Ground-state bootstrap of coupled anharmonic modes

On the whole of ℝ², with ħ = 1, H = ½(p_x² + p_y²) + V and
  V = 0.5x² + x⁴ − 2y² + y⁴ − 0.1x²y² + 0.5x³y − 2xy.
Bound the ground energy E₀ on both sides.

Bounds, including derived ones, are rounded outwards (lower ones down, upper ones up). Widths, growth factors and percentages come from the printed numbers, and keep two significant digits.

The ground state is invariant under (x, y) → (−x, −y). The partial derivatives of V are
  V_x = 4x³ + 1.5x²y − 0.2xy² + x − 2y
  V_y = 0.5x³ − 0.2x²y + 4y³ − 2x − 4y
Stationarity, ⟨[H, O]⟩ = 0, gives
  O = xp_x: ⟨p_x²⟩ = 4⟨x⁴⟩ + 1.5⟨x³y⟩ − 0.2⟨x²y²⟩ + ⟨x²⟩ − 2⟨xy⟩
  O = yp_y: ⟨p_y²⟩ = 0.5⟨x³y⟩ − 0.2⟨x²y²⟩ + 4⟨y⁴⟩ − 2⟨xy⟩ − 4⟨y²⟩
  O = xp_y − yp_x: 0.5⟨x⁴⟩ − 4.2⟨x³y⟩ − 1.5⟨x²y²⟩ + 4.2⟨xy³⟩ − 2⟨x²⟩ − 5⟨xy⟩ + 2⟨y²⟩ = 0
So E₀ = ⟨ε⟩, with ε = 3x⁴ + 1.5x³y − 0.3x²y² + 3y⁴ + x² − 4xy − 4y².

Every state has ⟨O†O⟩ ≥ 0, and the ground state also has ⟨O†[H, O]⟩ ≥ 0, as O cannot lower its energy. For O = ∂_x + W, with a polynomial W, these are ⟨P⟩ ≥ 0 and ⟨N⟩ ≥ 0, where
  P = xV_x + W² − W_x, N = ½V_xx − 2WV_x + 0.5|∇W|², and likewise in the other variables.

From below:
  O = ∂_x + 1.7x − 0.7y: P₁ = 4x⁴ + 1.5x³y − 0.2x²y² + 3.89x² − 4.38xy + 0.49y² − 1.7
  O = ∂_y − 0.7x + 0.7y: P₂ = 0.5x³y − 0.2x²y² + 4y⁴ + 0.49x² − 2.98xy − 3.51y² − 0.7
  ε − 0.5P₁ − 0.5P₂ = x⁴ + 0.5x³y − 0.1x²y² + y⁴ − 1.19x² − 0.32xy − 2.49y² + 1.2
This equals −0.9 + vᵀGv, where the positive pivots of G's Gaussian elimination show that it is a sum of squares:
  v = (y², xy, x², 1), G = [1, 0, −0.1, −1.245; 0, 0.1, 0.25, −0.16; −0.1, 0.25, 1, −0.595; −1.245, −0.16, −0.595, 2.1], pivots ≈ 1.0, 0.10, 0.37, 0.014
Hence E₀ ≥ −0.9.

From above:
  O = ∂_x + 2.8x − 0.2y: N₃ = −22.4x⁴ − 6.8x³y + 1.72x²y² − 0.08xy³ + 0.4x² + 13.1xy − 0.9y² + 4.44
  O = ∂_y − 0.2x + 2y: N₄ = 0.2x⁴ − 2.08x³y + 0.8x²y² + 1.6xy³ − 16y⁴ − 0.9x² + 6.4xy + 22y² + 0.02
  −ε − 0.2N₃ − 0.2N₄ = 1.44x⁴ + 0.276x³y − 0.204x²y² − 0.304xy³ + 0.2y⁴ − 0.9x² + 0.1xy − 0.22y² − 0.892
This equals −1.24 + vᵀGv:
  v = (y², xy, x², 1), G = [0.2, −0.152, −0.18, −0.11; −0.152, 0.156, 0.138, 0.05; −0.18, 0.138, 1.44, −0.45; −0.11, 0.05, −0.45, 0.348], pivots ≈ 0.20, 0.040, 1.3, 0.025
Hence E₀ ≤ 1.24.

Give weight 1 to x and y and weight 2 to each momentum. Both conditions, for all O up to a total weight, and stationarity, for products of two such O, form a semidefinite program in the moments. Its least and greatest ⟨H⟩ bound E₀, and its duals are checked exactly. The width between the bounds is relative to the zero-point energy, E₀ − min V ≈ 2.39.

constraints | free moments | lower | upper | width | seconds
⟨V⟩ with position moments only | 8 | −1.9015 | none | — | 0.01
weight 2, without ⟨O†[H, O]⟩ ≥ 0 | 7 | −0.82 | none | — | 0.02
weight 2 (8 operators) | 7 | −0.82 | 1.06 | 0.79 | 0.03
weight 3 (16 operators) | 15 | 0.427 | 0.78 | 0.15 | 0.05
weight 4 (30 operators) | 24 | 0.4919 | 0.62 | 0.054 | 0.1
weight 5 (50 operators) | 39 | 0.493031 | 0.49385 | 3.4×10⁻⁴ | 0.6
weight 6 (80 operators) | 55 | 0.49304969 | 0.4930531 | 1.4×10⁻⁶ | 3
weight 7 (120 operators) | 79 | 0.49305013 | 0.49305015 | 8.4×10⁻⁹ | 11

Trial states give E₀ ≤ 0.66 (Hartree product) and E₀ ≤ 0.49305015 (44 oscillator states a variable). The bootstrap's upper bound passes the first at weight 4.

With constraints left out at weight 5, each bound's distance from the opposite end of the best interval, [0.49305013, 0.49305015], grows by the factor in brackets:

restriction | lower | upper
no product of two momenta | 0.4917 (×71) | 0.61 (×150)
no O above weight 2 mixes variables | 0.4864 (×350) | 0.568 (×94)
⟨O†[H, O]⟩ ≥ 0 only to weight 4, stationarity kept | 0.4919 (×60) | 0.62 (×160)
no O of weight 5 acts on x | 0.49280 (×13) | 0.526 (×41)
no O of weight 5 acts on y | 0.49207 (×51) | 0.61 (×150)

The same constraints bound other means. The further columns are uncertified.

mean of | certified at weight 5 | a loose optimum at weight 2, without ⟨O†[H, O]⟩ ≥ 0 | Hartree product state
x² | [0.31050, 0.31061] | 0.53 | 0.28
y² | [0.69740, 0.69797] | 1.29 | 0.63
xy | [0.21195, 0.21225] | 0.55 | 0.052
x⁴ | [0.24772, 0.24786] | 0.31 | 0.20
p_x² | [1.05791, 1.05825] | 0.83 | 1.01

The covariance of x and y is in [0.21195, 0.21225], so they are correlated. O = 0.59x + y − 0.05x³ − 0.2xy² has zero mean, ⟨O[H, O]⟩ ≤ 0.5282 and ⟨O²⟩ ≥ 0.8773, so E₁ − E₀ ≤ 0.603 (diagonalization gives 0.545). A Gaussian with variances 0.25 and 0.44 gives E₀ ≤ 0.787, above the best upper bound by 12% of the zero-point energy.